Delsarte–Yudin bounds for 62 particles on the sphere S² with the Yukawa repulsion exp(−8r)/r

N = 62 classical particles lie on the unit sphere in ℝ³, and r is the chord between two. The energy E sums exp(−8r)/r over all 1891 pairs, and E₀ is its minimum.

Bounds are rounded outwards (lower ones down, upper ones up). Gaps come from the printed bounds, and shares of the gap are rounded so that they add up.

Write exp(−8r)/r as f(t), with t = x·y = 1 − r²/2. The zonal polynomials of S² are P₁ = t, P₂ = (3t² − 1)/2, P₃ = (5t³ − 3t)/2, P₄ = (35t⁴ − 30t² + 3)/8, P₅ = (63t⁵ − 70t³ + 15t)/8, P₆ = (231t⁶ − 315t⁴ + 105t² − 5)/16, … By the addition theorem, each structure factor S_k = 1 + (1/31) Σ_pairs P_k(t) is a sum of squares. For h = Σ c_k P_k,
E = 1922 c₀ − 31 h(1) + Σ_pairs (f − h) + 31 Σ_(k≥1) c_k S_k,
so E₀ ≥ 1922 c₀ − 31 h(1) if h ≤ f and c₁, c₂, … ≥ 0.

Where should h touch f? The uniform moments are ⟨t^j⟩ = 0, 1/3, 0, 1/5, 0, 1/7, 0, 1/9, 0, … If S₁ to S_m vanished, a particle's 61 partners would have Σ t^j = 62⟨t^j⟩ − 1 = −1, 59/3, −1, 57/5, −1, 55/7, −1, 53/9, −1, … up to j = m. Rule m, the Gauss or Radau quadrature for these sums, puts w partners at each root t of a polynomial. As f's derivatives are nonnegative, its Hermite interpolant there is an h ≤ f. Each has c_k ≥ 0, and proves E₀ ≥ 31 Σ w f. The last column is the rule's own 1 + Σ w P_(m+1)(t), which no real configuration can make negative. The table skips some m, and its entries are calculated from the unrounded t and w.
m | polynomial | t (w) | f(t) | lower bound | S_(m+1)
1 | 61t + 1 | −0.016 (61) | 7.805×10⁻⁶ | 0.01 | −29
2 | (t + 1)(45t − 14) | −1 (15.24), 0.311 (45.76) | 5.627×10⁻⁸, 7.116×10⁻⁵ | 0.10 | −32
3 | 87t² + 3t − 28 | −0.585 (30.45), 0.550 (30.55) | 3.664×10⁻⁷, 0.0005348 | 0.50 | −22
4 | (t + 1)(70t² − 25t − 14) | −1 (6.76), −0.303 (31.19), 0.660 (23.04) | 5.627×10⁻⁸, 1.525×10⁻⁶, 0.001657 | 1.18 | −23
5 | 265t³ + 15t² − 153t − 3 | −0.779 (16.88), −0.020 (27.03), 0.742 (17.09) | 1.482×10⁻⁷, 7.654×10⁻⁶, 0.004448 | 2.36 | −18
7 | 805t⁴ + 70t³ − 660t² − 30t + 63 | −0.864 (10.53), −0.355 (19.75), 0.309 (19.79), 0.823 (10.93) | 1.012×10⁻⁷, 1.156×10⁻⁶, 7.023×10⁻⁵, 0.01451 | 4.95 | −15
10 | (t + 1)(1848t⁵ − 525t⁴ − 1680t³ + 350t² + 280t − 25) | −1 (1.66), −0.810 (9.54), −0.413 (14.51), 0.084 (15.62), 0.551 (12.7), 0.872 (6.96) | 5.627×10⁻⁸, 1.288×10⁻⁷, 8.579×10⁻⁷, 1.466×10⁻⁵, 0.0005378, 0.03483 | 7.739 | −11
12 | (t + 1)(2145t⁶ − 297t⁵ − 2475t⁴ + 270t³ + 675t² − 45t − 25) | −1 (1.17), −0.864 (6.9), −0.570 (11.03), −0.176 (13.06), 0.246 (12.69), 0.619 (10.12), 0.883 (6.03) | 5.627×10⁻⁸, 1.013×10⁻⁷, 3.928×10⁻⁷, 3.069×10⁻⁶, 4.418×10⁻⁵, 0.001067, 0.04301 | 8.389 | −4.7
13 | degree 7 | −0.957 (3.41), −0.779 (7.51), −0.483 (10.59), −0.112 (12.12), 0.279 (11.81), 0.630 (9.64), 0.884 (5.91) | 6.767×10⁻⁸, 1.484×10⁻⁷, 6.023×10⁻⁷, 4.409×10⁻⁶, 5.599×10⁻⁵, 0.001188, 0.04404 | 8.452 | 2.2
At m = 14, the rule has a root outside (−1, 1). Rule 13 has S₁₅ = 14, S₁₆ = −1.1, S₁₇ = −5.3, S₁₈ = 1.6, S₁₉ = −0.94.

For an explicit h of degree 5, round the nodes to −0.8, −0.8, 0, 0, 0.7, 0.7 (doubled where h is tangent). Calculated unrounded and shown to 5 decimals (or to one digit where that would give 0), f's divided differences are
order 0: 1×10⁻⁷, 1×10⁻⁷, 0.00001, 0.00001, 0.00263, 0.00263
order 1: 6×10⁻⁷, 0.00001, 0.00005, 0.00374, 0.03153
order 2: 0.00001, 0.00005, 0.00527, 0.03969
order 3: 0.00005, 0.00348, 0.04917
order 4: 0.00229, 0.03046
order 5: 0.01879
h = 1×10⁻⁷ + (6×10⁻⁷)(t + 0.8) + 0.00001(t + 0.8)² + 0.00005(t + 0.8)²t + 0.00229(t + 0.8)²t² + 0.01879(t + 0.8)²t²(t − 0.7)
= 0.00001 + 0.00005t − 0.00686t² − 0.00531t³ + 0.01919t⁴ + 0.01879t⁵
= 0.00156 + 0.00492 P₁ + 0.00639 P₂ + 0.00623 P₃ + 0.00439 P₄ + 0.00239 P₅.
Here f − h = (t + 0.8)²t²(t − 0.7)² f⁽⁶⁾(ξ)/720 ≥ 0, h(1) = 0.0259 and E₀ ≥ 2.1.

Rule 13 violates S₁₆ ≥ 0. Linear programs go further, with h ≤ f proved in interval arithmetic.
degree | k > 13 held at S_k ≈ 0 | nearest shells t (w) with w ≥ 0.01, uncertified | lower bound | next S_k ≤ −0.002 (k ≤ 36) | seconds
16 | 16 | 0.28 (11.79), 0.63 (9.63), 0.884 (5.91) | 8.453 | S₁₇ = −6.3 | 0.1
17 | 16, 17 | 0.291 (11.28), 0.632 (9.51), 0.884 (5.89) | 8.462 | S₁₈ = −4.2 | 0.08
18 | 16, 17, 18 | 0.304 (10.47), 0.634 (9.39), 0.884 (5.88) | 8.468 | S₁₉ = −7.1 | 0.1
19 | 16, 17, 18, 19 | 0.352 (7.11), 0.638 (9.07), 0.885 (5.85) | 8.479 | S₂₀ = −5.9 | 0.1
36 | 16, 17, 18, 19, 20, 21, 22, 23, 24, 27, 28, 31, 32, 33, 34, 35, 36 | 0.57 (5.3), 0.673 (5.1), 0.885 (5.75) | 8.512 | – | 0.2

The best of 1000 numerical descents has, numerically, the point group D5, 7 kinds of site and the Delaunay coordinations 5 (×12), 6 (×50), with t from −1 to 0.899. Its verified energy gives 8.512 ≤ E₀ ≤ 8.676. Relative to the upper bound, the gap is 100% at degree 1, 99% at 2, 94% at 3, 86% at 4, 73% at 5, 43% at 7, 11% at 10, 3.3% at 12, 2.6% at 13, 2.6% at 16, 2.5% at 17, 2.4% at 18, 2.3% at 19 and 1.9% at 36.

Of the remaining gap of 0.164, Σ (f − h) supplies 51.7% (all shares are uncertified, and from unrounded values). Here the trial's pairs are assigned to the relaxed optimum's nearest shell in t, for the first 7 of 16:
r | partners, relaxed | partners, trial | share of gap
0.479 | 5.75 | 5.81 | 48.4%
0.809 | 5.10 | 4.84 | 2.6%
0.928 | 5.30 | 5.81 | 0.5%
1.188 | 8.50 | 7.74 | 0.2%
1.319 | 4.48 | 5 | under 0.1%
1.459 | 1.69 | 2.9 | under 0.1%
1.517 | 7.88 | 4.84 | under 0.1%
The S_k supply 48.3%, with 25.1% from those that the next table leaves out. Forbidding P_k at degree 36 adds the last column to the relative gap. A 0 means zero within the solvers' tolerance.
k | c_k | relaxed S_k | trial S_k | share of gap | loss
1 | 0.0312 | 0 | 0 | 0% | 98%
2 | 0.0464 | 0 | 0.00064 | 0.6% | 98%
11 | 0.00604 | 0 | 0.031 | 3.6% | 7.6%
12 | 0.00257 | 0 | 0.019 | 1.0% | 2.9%
13 | 0.000702 | 0 | 0.58 | 7.7% | 0.58%
14 | 0 | 6.2 | 7.6 | 0% | 0
15 | 0 | 6.3 | 1.7 | 0% | 0
16 | 0.000297 | 0 | 1.8 | 10.3% | 0.19%

No slack term can exceed the gap, so a ground state has every r ≥ 0.28 (by interval bounds on the last f − h; the trial's least is 0.450) and S₁ ≤ 0.164/(31c₁) ≤ 0.17, or |Σx| ≤ 3.3.